A biaxial molecular magnet of spin 5 in a field along its hard axis: bounds from sums of squares

A giant spin has the anisotropy D S_z² + E′(S_x² − S_y²), with D = 1 and E′ = −0.1, so that x is its easy axis and z its hard one. The Zeeman field is (0, 0, 5). On the 11 states of S = 5, with [S_x, S_y] = iS_z,
H = −0.1 S_x² + 0.1 S_y² + S_z² − 5 S_z.
Bound the lowest eigenvalue E.

Bounds are rounded outwards (lower ones down, upper ones up). Gaps and percentages come from the printed numbers, unless stated otherwise.

A coherent state along the unit vector n has ⟨S_x²⟩ = 22.5 n_x² + 2.5, so ⟨H⟩ = −2.25 n_x² + 2.25 n_y² + 22.5 n_z² − 25 n_z + 2.5. At n = (√0.7399, 0, 0.51), E ≤ −6.062. At the unrounded minimum the curvatures of ⟨H⟩/S are 1.800 and 7.375, so harmonic fluctuations would lower its −6.0631 by (√7.375 − √1.800)²/4, to −6.5351 (uncertified). With m the projection on the unrounded best n, the states m = 4 and 3 lie 4.59 and 8.72 above m = 5, and |⟨5|H|3⟩| ≈ 2.08. Mixing m ≥ 3 gives E ≤ −6.5758, m ≥ 1 gives E ≤ −6.6626 and m ≥ −3 gives E ≤ −6.7212.

Berezin–Lieb. H is an integral over coherent-state projectors, which resolve the identity, of a function found by S_x → 6 n_x and S_x² → 6·6.5 n_x² − 3. So E is at least that function's minimum on the sphere. The function is −3.9 n_x² + 3.9 n_y² + 39 n_z² − 30 n_z − 3. Adding 3.9 (n² − 1) and completing squares, E ≥ −3 − 3.9 − 15²/42.9 ≥ −12.145.

Real squares. Adding 0.1 times the Casimir S_x² + S_y² + S_z² = 30 gives H + 3 = 0.2 S_y² + 1.1 S_z² − 5 S_z. Completing each square, E ≥ −3 − 2.5²/1.1 ≥ −8.682. Equality would need the sharp values S_y = 0 and S_z ≈ 2.27, against ΔS_x ΔS_y ≥ |⟨S_z⟩|/2 ≈ 1.135. Complex squares A†A, with A linear in the spin, could also use the commutators, but here the best of them give only −8.672.

Diagonalization gives E ≤ −6.7261, which is about 0.663 below the best coherent state's −6.0631. Gaps are shares of that 0.663. The harmonic estimate is too high by 29%. The best sums of squares of polynomials of degree d in the spin give these bounds, beside the (uncertified) moments of their dual solutions. Each row has its own certificate, which isn't printed.
d | operators | E ≥ | gap | ⟨S_x²⟩ | ⟨S_y²⟩ | ⟨S_z²⟩ | ⟨S_z⟩ | time
1 | 4 | −8.6715 | 293% | 24.81 | 0.05 | 5.14 | 2.27 | 20 ms
2 | 9 | −6.8673 | 21% | 17.41 | 6.51 | 6.08 | 2.37 | 50 ms
3 | 16 | −6.8418 | 17% | 17.24 | 6.54 | 6.22 | 2.40 | 0.1 s
4 | 25 | −6.7588 | 4.9% | 17.49 | 6.00 | 6.51 | 2.42 | 0.3 s
exact | – | −6.7262 | – | 17.33 | 5.19 | 7.48 | 2.60 | –

For other spins, with the linear terms multiplied by S/5, the energy, that scale and each method's gap are below. The row S = 5 uses the figures above, and the others unrounded ones.
S | E ≤ | scale | Berezin–Lieb | real squares | d = 1 | d = 2
5/2 | −1.558 | 0.533 | 531% | 138% | 136% | 10%
5 | −6.726 | 0.663 | 817% | 295% | 293% | 21%
10 | −29.659 | 1.24 | 828% | 329% | 328% | 8.6%
20 | −124.647 | 2.41 | 823% | 343% | 343% | 4.4%